Delsarte–Yudin bounds for 32 particles on a circle with the Hertzian repulsion max(0, 1 − r/1.4)^(5/2)

N = 32 classical particles lie on the unit circle in ℝ², and r is the chord between two. The energy E sums max(0, 1 − r/1.4)^(5/2) over all 496 pairs, and E₀ is its minimum. Particles may coincide.

Bounds are rounded outwards (lower ones down, upper ones up). Gaps and the slack on the trial come from the printed bounds, and shares of the slack are rounded so that they add up.

Write max(0, 1 − r/1.4)^(5/2) as f(t), with t = x·y = 1 − r²/2. For a pair at the angle θ put P_k(t) = cos kθ. By the addition theorem, each structure factor S_k = 1 + (1/16) Σ_pairs P_k(t) is a sum of squares. For h = Σ c_k P_k,
E = 512 c₀ − 16 h(1) + Σ_pairs (f − h) + 16 Σ_(k≥1) c_k S_k,
so E₀ ≥ 512 c₀ − 16 h(1) if h ≤ f and c₁, c₂, … ≥ 0. Numerically f = 0.130 + 0.239 P₁ + 0.185 P₂ + 0.123 P₃ + 0.0737 P₄ + 0.0448 P₅ + 0.0307 P₆ + 0.0233 P₇ + 0.0180 P₈ + … No coefficient with 1 ≤ k ≤ 20 is below −10⁻⁵.

Linear programs find h, and interval arithmetic proves h ≤ f. The dual optimum (uncertified) gives a particle w partners at each contact point t, and its first negative S_k shows the least degree worth trying next. Up to degree 1 nothing beats h = 0 noticeably.
degree | t (w) with w ≥ 0.01 | f(t) | lower bound | next S_k ≤ −0.002 (k ≤ 32) | seconds
2 | −1 (10.5), 0.467 (20.5) | 0, 0.035 | 11.5 | S₃ = −30 | 0.03
3 | −0.712 (15.8), 0.678 (15.2) | 0, 0.119 | 28.8 | S₄ = −30 | 0.06
4 | −1 (6.4), −0.319 (12.7), 0.783 (12) | 0, 0, 0.204 | 39.2 | S₅ = −30 | 0.03
5 | −0.868 (10.6), −0.013 (10.5), 0.843 (9.9) | 0, 0, 0.279 | 44.08 | S₆ = −30 | 0.07
7 | −0.925 (8), −0.389 (7.9), 0.368 (7.9), 0.905 (7.2) | 0, 0, 0.017, 0.394 | 47.77 | S₈ = −29 | 0.07
9 | −0.951 (6.4), −0.592 (6.4), −0.009 (6.3), 0.574 (6.3), 0.935 (5.7) | 0, 0, 0, 0.068, 0.475 | 49.73 | S₁₀ = −29 | 0.06
12 | −1 (2.5), …, −0.128 (4.9), 0.344 (4.9), 0.735 (4.8), 0.957 (4.2) | 0, …, 0, 0.014, 0.16, 0.556 | 50.788 | S₁₃ = −29 | 0.07
32 | −1 (0.76), …, 0.713 (1.9), 0.833 (2), 0.924 (2), 0.981 (2) | 0, …, 0.143, 0.264, 0.442, 0.687 | 51.55397 | – | 0.2

The best of 300 descents has, numerically, the same distances around every particle, with t from −1 to 0.981. Its S_k start 0, 0, 0, 0, 0, 0, 0, 0. Its verified energy gives 51.55397 ≤ E₀ ≤ 51.55571. Random positions average 64.54, so the correlation energy (the amount that the upper bound saves) is 12.98. Relative to the correlation energy, the gap is 309% at degree 2, 175% at 3, 95% at 4, 58% at 5, 29% at 7, 14% at 9, 5.9% at 12 and 0.013% at 32.

A short certificate is exactly
h = 0.1204 + 0.2211 P₁ + 0.1686 P₂ + 0.1079 P₃ + 0.0599 P₄ + 0.0316 P₅ + 0.0181 P₆ + 0.0112 P₇ + 0.0063 P₈ + 0.0025 P₉,
with h ≤ f proved on 31 subintervals. It has h(1) = 0.7476 against f(1) = 1, so E₀ ≥ 49.68. Its slack on the trial is 1.88. From unrounded values, the S_k supply under 0.1% of that. The table shares out the rest, assigning the trial's pairs to the nearest local minimum of f − h.
t | P₁, P₂, P₃, P₄, P₅, P₆, P₇, P₈, P₉ | f | h | pairs | share of slack
−0.954 | −0.954, 0.82, −0.611, 0.346, −0.048, −0.253, 0.532, −0.761, 0.921 | 0 | −0.00012 | 112 | 3.9%
−0.596 | −0.596, −0.29, 0.941, −0.832, 0.051, 0.772, −0.971, 0.385, 0.511 | 0 | −0.00009 | 96 | 3.3%
−0.013 | −0.013, −1, 0.039, 0.999, −0.065, −0.997, 0.091, 0.995, −0.117 | 0 | −0.00010 | 96 | 4.6%
0.574 | 0.574, −0.341, −0.966, −0.767, 0.085, 0.864, 0.908, 0.178, −0.704 | 0.06775 | 0.06751 | 96 | 12.4%
0.935 | 0.935, 0.748, 0.465, 0.12, −0.24, −0.568, −0.823, −0.971, −0.993 | 0.47499 | 0.47498 | 96 | 75.8%

The same h gives E₀ ≥ 0.0602N² − 0.3738N for every N.
N | lower | upper
30 | 42.96 | 44.49
31 | 46.26 | 47.96
32 | 49.68 | 51.55571
33 | 53.22 | 55.29
34 | 56.88 | 59.15